Γ₈⊗(e + t₂) Jahn–Teller model: lowest level of a sector

An electronic quartet is coupled to five degenerate vibrations aᵢ through Hermitian 4×4 matrices with ΓᵢΓₖ + ΓₖΓᵢ = 2δᵢₖ. Their number of quanta, N = Σaᵢ†aᵢ, has no cut-off, and in units of one quantum
H = N + 0.4ΣᵢΓᵢ(aᵢ + aᵢ†).
Enclose the lowest energy E among the states that H connects to a state with no quanta.

Bounds are rounded outwards (lower ones down, upper ones up). Gaps, misses and percentage errors come from the printed numbers.

With A = ΣΓᵢaᵢ, anticommutation gives AA† + A†A = 2N + 5. So repeated A† generates a chain from N = 0, along which A†A takes the values 0, 5, 2, 7, 4, …. In this chain d(n) = ⟨n|H|n⟩ and β(n) = ⟨n−1|H|n⟩², counting sites from 0.
d(2j) = 2j, β(2j) = 0.16(2j).
d(2j+1) = 2j + 1, β(2j+1) = 0.16(2j+5).
Thus d = 0, 1, 2, 3, 4, 5, 6, 7, … and β = 0, 0.8, 0.32, 1.12, 0.64, 1.44, 0.96, 1.76, ….

For any weight q > 0, a link can lower the energy by at most qψ(n)² + (β/q)ψ(n−1)², by a completed square. So H ≥ diag R, with R(n) = d(n) − q(n) − β(n+1)/q(n+1) and q(0) = 0. The weights q(2j) = 2j and q(2j+1) = 0.25(2j+5) give
R(2j) = 2j − 2j − 0.64 = −0.64,
R(2j+1) = 2j + 1 − 0.25(2j+5) − 0.16 = 1.5j − 0.41.
So R = −0.64, −0.41, −0.64, 1.09, −0.64, … and E ≥ R(0) = −0.64.

Now keep sites 0 to 4 exact. For the tail, q(2j) = 0.8(2j) and q(2j+1) = 0.4(2j+5) give
R(2j) = 2j − 0.8(2j) − 0.4 = 0.4j − 0.4,
R(2j+1) = 2j + 1 − 0.4(2j+5) − 0.2 = 1.2j − 1.2.
Beyond site 4, R(n) ≥ R(6) = 0.8 ≥ x = −0.565, so there the pivots of H − x, eliminated inwards by p(n) = d(n) − x − β(n+1)/p(n+1), are at least q(n). From q(5) = 3.6, rounding down:
p(4): 4.565 − 1.44/3.6 → 4.165
p(3): 3.565 − 0.64/4.165 → 3.411
p(2): 2.565 − 1.12/3.411 → 2.236
p(1): 1.565 − 0.32/2.236 → 1.421
p(0): 0.565 − 0.8/1.421 → 0.002
All are positive, so E ≥ −0.565. The state ψ = (20, −13, 3, −1) has Σψ² = 579 and Σdψ² = 169 + 18 + 3 = 190, and the links subtract 2(260√0.8 + 39√0.32 + 3√1.12) ≥ 515.57, so ⟨H⟩ ≤ (190 − 515.57)/579 ≤ −0.562.

The coupling lowers the level by S = d(0) − E ≈ 0.563. Each row is a separate certificate, whose pivots keep more digits than the worked ones.
last site kept | lower (pivots) | upper (chain cut there) | gap/S | time
1 | −0.580 | −0.524 | 0.099 | 3 ms
2 | −0.5647 | −0.5582 | 0.012 | 3 ms
3 | −0.56341 | −0.56307 | 6.0e-4 | 4 ms
4 | −0.563326 | −0.563302 | 4.3e-5 | 4 ms
5 | −0.56331728 | −0.56331670 | 1.0e-6 | 3 ms
6 | −0.563317149 | −0.563317120 | 5.2e-8 | 3 ms

The bound −0.64 misses by 14% of S, of which 87% is ⟨R⟩ − R(0) and 13% the dropped squares. Uncertified, ⟨N⟩ ≈ 0.319.

Second-order perturbation theory about site 0 gives 0 − 0.8/1 ≈ −0.800, which is too low by 42% of S. Fourth order adds (0.8/1²)(0.8/1 − 0.32/2) ≈ 0.512, and the sum, −0.288, is too high by 49% of S.

With the couplings scaled by λ, new round weights, and the miss and S taken from each row's upper bound:
λ | bound from the least R | E | its miss/S
0.25 | −0.05000 | [−0.04816, −0.04815] | 3.8%
0.5 | −0.2000 | [−0.1759, −0.1758] | 14%
1.5 | −1.1250 | [−1.0385, −1.0384] | 8.3%
2 | −1.6400 | [−1.5661, −1.5660] | 4.7%
3 | −2.940 | [−2.753, −2.752] | 6.8%